Quantum free energy of scalar vibrations on the simple cubic lattice at T = 1/8

The infinite simple cubic lattice has a site at each integer (r₁,r₂,r₃). Bonds join sites that differ by (1,0,0), (0,1,0) or (0,0,1). Each site has one displacement u, with mass 1. Bonds have energy ½κ(u − u′)², with κ = 1 on every bond. With ħ and Boltzmann's constant 1, bound W, the excess of the quantum over the classical free energy per mode.

Bounds are rounded outwards (lower ones down, upper ones up), and the gaps between them come from the printed numbers.

W is the mean of g = T ln(sinh y/y), y = 4√x, over the eigenvalues x = ω² of D, the matrix of force constants. As a sum of T ln(1 + x/ν²) over Matsubara frequencies ν, g(x) has derivatives of alternating sign. The largest absolute row sum of D is 12, so x ≤ 12.

Summing the squares in a row of Dᵏ gives the diagonal of D²ᵏ.
D²: 6² + 6×1² = 42; D⁴: 42² + 6×12² + 12×2² + 6×1² = 2682; D⁶: 324² + 6×123² + 12×36² + 6×18² + 8×6² + 24×3² + 6×1² = 213756; D⁸: 2682² + 6×1224² + 12×480² + 6×244² + 8×144² + 24×72² + 6×24² + 24×12² + 12×6² + 24×4² + 6×1² = 19602234.

For k = 0, 1, …, the moments mₖ = ⟨xᵏ⟩ begin 1, 6, 42, 324, 2682, 23436, 213756, 2018232. The means of (12 − x)xᵏ begin 6, 30, 180, 1206, 8748, 67476.

A Gauss, Radau or Lobatto rule replaces the spectrum by a few weighted nodes with the same moments up to order K, fixing none, one or both ends of x's range as nodes. The others are the roots of a polynomial that is orthogonal under the weight which vanishes at those ends. The rule integrates a Hermite interpolant of g, whose remainder has one sign, so rules with a node at 0 give lower bounds and the others upper bounds.
K = 1: Lobatto gives (1/2) g(0) + (1/2) g(12), so W ≥ 0.658.
   Gauss gives g(6), so W ≤ 0.853.
K = 2: Radau gives (1/7) g(0) + (6/7) g(7), so W ≥ 0.806.
   Radau gives (6/7) g(5) + (1/7) g(12) ≈ 0.6493 + 0.1881, so W ≤ 0.838.
K = 3: Lobatto gives (1/12) g(0) + (5/6) g(6) + (1/12) g(12) ≈ 0 + 0.7107 + 0.1097, so W ≥ 0.820.
   Gauss, from the roots of x² − 12x + 30, gives 0.5000 g(6 − √6) + 0.5000 g(6 + √6) ≈ 0.302 + 0.530, so W ≤ 0.832.
K = 4: Radau, from the roots of 5x² − 69x + 213, gives (3/71) g(0) + 0.61479 g((69 − √501)/10) + 0.34296 g((69 + √501)/10) ≈ 0 + 0.4447 + 0.3818, so W ≥ 0.8265.
   Radau, from the roots of 5x² − 51x + 105, gives 0.34296 g((51 − √501)/10) + 0.6148 g((51 + √501)/10) + (3/71) g(12) ≈ 0.17840 + 0.59633 + 0.05564, so W ≤ 0.8304.
K = 5: Lobatto, from the roots of 5x² − 60x + 159, gives (3/106) g(0) + 0.4717 g((30 − √105)/5) + 0.471698 g((30 + √105)/5) + (3/106) g(12) ≈ 0 + 0.30567 + 0.48504 + 0.03727, so W ≥ 0.8279.
   Gauss, from the roots of x³ − 18x² + 93x − 126, gives 0.2000 g(6 − √15) + (3/5) g(6) + 0.2000 g(6 + √15) ≈ 0.08442 + 0.51170 + 0.23360, so W ≤ 0.8298.
K = 6: Radau, from the roots of 189x³ − 3827x² + 23442x − 41919, gives 0.0182495 g(0) + 0.315354 g(3.1791) + 0.529903 g(6.7806) + 0.136493 g(10.289) ≈ 0 + 0.17637 + 0.48879 + 0.16355, so W ≥ 0.82871.
   Radau, from the roots of 189x³ − 2977x² + 13242x − 14889, gives 0.136493 g(1.7111) + 0.5299031 g(5.219363) + 0.315354 g(8.8209) + 0.0182495 g(12) ≈ 0.049211 + 0.412844 + 0.343420 + 0.024031, so W ≤ 0.82951.

Gaps are relative to the last row's midpoint, W ≈ 0.829, and some odd K are skipped.
K | W ≥ | W ≤ | gap/W
6 | 0.82871 | 0.82951 | 0.097%
7 | 0.82896 | 0.82938 | 0.051%
8 | 0.82912 | 0.82933 | 0.025%
10 | 0.829219 | 0.829278 | 0.0071%
12 | 0.829245 | 0.829264 | 0.0023%
14 | 0.8292529 | 0.8292591 | 0.00075%
16 | 0.8292554 | 0.8292576 | 0.00027%
These rules and 16 exact moments took 0.1 s. The Wigner–Kirkwood series begins 2 − 112/15 + 2048/35 − 305152/525 ≈ −528.2, with growing terms. At K = 8, knowing only x ≤ 24 gives W ≤ 0.82936, and having no ceiling W ≤ 0.82938, which multiply the gap by 1.1 and 1.2.

The derivatives of √x and ln x alternate too, so the K = 16 rules put the zero-point energy per mode at 1.19364 ≤ ⟨ω⟩/2 ≤ 1.19383. For the classical free energy T⟨ln(ω/T)⟩ they give only the upper bound 0.3646, since the lower rule has a node at ω = 0.